Barta's bound for the XXZ model on a polyhedron of 10 quadrilaterals and 2 hexagons

For 16 spins 1/2, H = Σ (SᵢˣSⱼˣ + SᵢʸSⱼʸ + 2 SᵢᶻSⱼᶻ) over 26 bonds: the path 1–2–…–16, 1–4, 1–6, 2–7, 3–12, 5–8, 5–14, 7–10, 9–14, 10–15, 11–16, 13–16. Bound the lowest energy E with total Sᶻ = 0, and the step from E to the lowest energy with Sᶻ = 1.

Bounds are rounded outwards (lower ones down, upper ones up) unless marked “about”, and the stars' minima are rounded down. Errors and the step's range come from the printed bounds.

Rotating the sublattice {1,3,5,7,9,11,13,15} by π about z (Marshall) makes every exchange element −1/2, so E ≥ min Hψ/ψ for any ψ > 0 on the 12,870 configurations with 8 spins down. If a counts antiparallel bonds, ψ = 1 has Hψ/ψ = 13 − 1.5a. As a is at most 26 and averages 26×2×8×8/(16×15) = 208/15, −26 ≤ E ≤ −7.800.

Take ψ = tᵃ with t = 1.43. Exchanging an antiparallel bond's spins adds −½t^(the change in a) to the diagonal energy. The worst configuration at each a:
a | configurations | down spins of the worst | Hψ/ψ
26 | 2 | {1,3,5,7,9,11,13,15} | −13 − ½(12t⁻⁴ + 12t⁻⁵ + 2t⁻⁶) ≥ −15.556
22 | 30 | {1,3,5,7,8,11,13,15} | −9 − ½(t⁴ + 2t⁻² + 8t⁻³ + 11t⁻⁴) ≥ −14.264
21 | 40 | {1,3,5,7,9,10,11,13} | −8 − ½(t⁵ + 1 + t⁻¹ + 3t⁻² + 4t⁻³ + 8t⁻⁴ + 3t⁻⁵) ≥ −14.465
20 | 110 | {1,3,5,9,10,11,13,15} | −7 − ½(t⁶ + 1 + 6t⁻² + 4t⁻³ + 5t⁻⁴ + 2t⁻⁵ + t⁻⁶) ≥ −14.751
19 | 176 | {1,3,5,7,8,10,11,13} | −6 − ½(t³ + t² + t + 2 + 3t⁻¹ + 2t⁻² + 2t⁻³ + 7t⁻⁴) ≥ −12.917
18 | 492 | {3,5,6,7,8,11,13,15} | −5 − ½(2t⁴ + 2t + 2 + 2t⁻² + 4t⁻³ + 6t⁻⁴) ≥ −13.503
17 | 848 | {1,3,5,7,9,10,11,12} | −4 − ½(t⁵ + 2t⁴ + t + 4t⁻² + 3t⁻³ + 3t⁻⁴ + 3t⁻⁵) ≥ −13.988
16 | 1338 | {1,3,7…11,13} | −3 − ½(2t⁵ + t³ + t + 1 + 2t⁻¹ + 5t⁻² + 4t⁻⁴) ≥ −14.057
15 | 1952 | {1,3,4,9,10,11,13,15} | −2 − ½(t⁶ + t⁵ + 2t² + 2 + 2t⁻¹ + 4t⁻² + t⁻³ + 2t⁻⁴) ≥ −14.398
14 | 2196 | {1,3,9,10,11,13,14,15} | −1 − ½(2t⁶ + t⁴ + 2 + 8t⁻² + t⁻⁴) ≥ −14.718
13 | 2008 | {3,4,6,8…12} | −½(t⁵ + 3t⁴ + t³ + 2 + 3t⁻¹ + t⁻² + 2t⁻³) ≥ −13.360
12 | 1648 | {1,3,7…12} | 1 − ½(3t⁵ + 2t⁴ + t + 1 + t⁻¹ + 3t⁻² + t⁻⁴) ≥ −14.569
11 | 1056 | {4…8,10,11,12} | 2 − ½(t⁶ + t⁵ + t⁴ + t³ + 3t² + t + 3) ≥ −14.101
10 | 602 | {1,2,7…12} | 3 − ½(3t⁵ + t⁴ + t³ + 3t² + 2) ≥ −13.590
9 | 224 | {5…12} | 4 − ½(2t⁵ + 2t⁴ + 2t³ + 3t²) ≥ −12.153
8 | 108 | {2,3,7…12} | 5 − ½(4t⁵ + 4t⁴) ≥ −15.323
7 | 32 | {1,4…10} | 6 − ½(2t⁴ + 4t³ + t²) ≥ −5.053
6 | 6 | {5…10,14,15} | 7 − ½(4t⁵ + 2t⁴) ≥ −9.142
4 | 2 | {1…8} | 9 − ½(2t⁶ + 2t⁴) ≥ −3.733
So E ≥ −15.556. Raising t worsens the row a = 8, and lowering it a = 26. Numerically, those values of a hold <0.001% and 70% of the true state's weight.

For comparison, a star of d bonds with Sᶻ = m has its lowest level at −Δ/4 − ½√((d+1)²/4 + (Δ² − 1)m²) if |m| ≤ (d − 1)/2, where Δ = 2 is the zz coupling. Its polarized states, at Δd/4, lie higher. H is the sum of the stars of 3 and 4 bonds around {1,3,5,7,9,11,13,15}, with the minima −0.5 − ½√(2² + 3×1²) and −0.5 − ½√(2.5² + 3×1.5²), so E ≥ −6×1.823 − 2×2.303 = −15.544.

The eigenvector certifies −14.45689 ≤ E ≤ −14.45688. Barta's and Rayleigh's bounds, each optimized, with parameters counted after symmetry and errors relative to that upper end:
  tᵃ (1 parameter): −15.530 (7.4%) and −14.051 (2.8%)
  a factor per bond (9 parameters): −15.377 (6.4%) and −14.070 (2.7%)
  + pairs at distance 2 (21 parameters, 0.2 s): −14.820 (2.5%) and −14.188 (1.9%)
  + all pairs (36 parameters, 0.4 s): −14.665 (1.4%) and −14.288 (1.2%)
Rayleigh's best t is about 1.778, and at its unrounded value Barta's bound is about −50.5.

With 7 spins down, such functions give [−12.919, −12.132]. So by them alone the step lies between −12.919 + 14.288 = 1.369 and −12.132 + 14.665 = 2.533. That sector's eigenvector certifies [−12.24628, −12.24627], and the two eigenvectors narrow the difference to [2.2106, 2.21062].